The best order of 4 unequal line charges in a linear harmonic trap

4 classical particles move on the x axis: 1 of kind A (charge q = 2, trap energy x²), 2 of kind B (charge q = 3, trap energy 1.5x²) and 1 of kind C (charge q = 4, trap energy 2x²). A pair at distance r adds −qq′ ln r. Find the order in the ground state, and enclose its energy E₀.

Bounds, including the cost of other orders, are rounded outwards (lower ones down, upper ones up), and the closest rival's energy down and its slack up. Percentages come from the printed bounds.

Clusters first. Write each trap energy as kx²/2. The k total 12, so Lagrange's identity bounds the trap energy below by Σ_pairs kk′r²/24, and each pair can be minimized alone.
pair | number | energy | best r | minimum
AB | 2 | (1/4)r² − 6 ln r | 3.464 | −4.45472
AC | 1 | (1/3)r² − 8 ln r | 3.464 | −5.93963
BB | 1 | (3/8)r² − 9 ln r | 3.464 | −6.68208
BC | 2 | (1/2)r² − 12 ln r | 3.464 | −8.90944
So E₀ ≥ −39.36. The sum of a triple's three such pair energies has the minimum (certified as below) ABB −13.2928 (×1), ACB −16.6664 (×2), BCB −20.8750 (×1). Each pair lies in 2 triples, and dividing the total by 2 gives E₀ ≥ −33.76.

In a fixed order each pair energy is convex in x′ − x, so it lies above its tangent at trial positions, a constant force qq′/r. The particles then decouple. With G the net force on one from the others, minimizing kx²/2 − Gx gives E ≥ E_trial − Σ (kx − G)²/(2k) for that whole order. Take ABCB at −3.24, −1.48, 0.61, 2.83. For each later particle, a row gives the distance, the pair energy and the force on that particle.
A₁ | 1.76, −3.39188, 3.409 | 3.85, −10.78459, 2.078 | 6.07, −10.82015, 0.988
B₂ | 2.09, −8.84597, 5.742 | 4.31, −13.14844, 2.088
C₃ | 2.22, −9.57009, 5.405
particle | G | kx | slack
A₁ | −6.475 | −6.48 | 6.3×10⁻⁶
B₂ | −4.421 | −4.44 | 6.0×10⁻⁵
C₃ | 2.415 | 2.44 | 7.8×10⁻⁵
B₄ | 8.481 | 8.49 | 1.4×10⁻⁵
The rows' pair energies sum to −24.99662 − 21.99441 − 9.57009, and the trap adds 26.54075. The minimum for ABCB is therefore in [−30.02053, −30.02036].

trial for ABCB | lower | upper | gap/(Σ_pairs qq′)
equal spacing 2 from −3.3, matched to the equilibrium | −30.47 | −29.77 | 1.3%
equilibrium rounded to 0.1 | −30.038 | −30.011 | 0.051%
equilibrium rounded to 0.01 | −30.02053 | −30.02036 | 0.00032%
equilibrium rounded to 0.001 | −30.0204332 | −30.0204260 | 1.4×10⁻⁵%
Here Σ_pairs qq′ = 53. Measured from the final upper bound, the cluster bounds leave 18% and 7.1%.

The closest rival, ACBB, taken at −3.21, −1.19, 0.88, 2.85, has the unbalanced forces 0.003, −0.047, 0.056, −0.021, so it can't go below its energy less its slack, −29.9925 − 0.0009 = −29.9934. Certifying all 6 orders (up to reflection) at their equilibria, in interval arithmetic, took under 0.01 s.
rank | order | spacings | E, at least
1 | ABCB | 1.76, 2.09, 2.22 | −30.0204281
2 | ACBB | 2.02, 2.08, 1.96 | −29.9928
3 | BACB | 1.68, 1.80, 2.21 | −29.833
4 | ABBC | 1.75, 1.83, 2.16 | −29.775
5 | BABC | 1.67, 1.56, 2.15 | −29.575
6 | BBAC | 1.95, 1.56, 1.87 | −29.569
The first equilibrium's energy is at most −30.0204280. So −30.0204281 ≤ E₀ ≤ −30.0204280, and the ground state is ABCB. Any inequivalent order costs at least 0.027 more, about 0.051% of Σ_pairs qq′.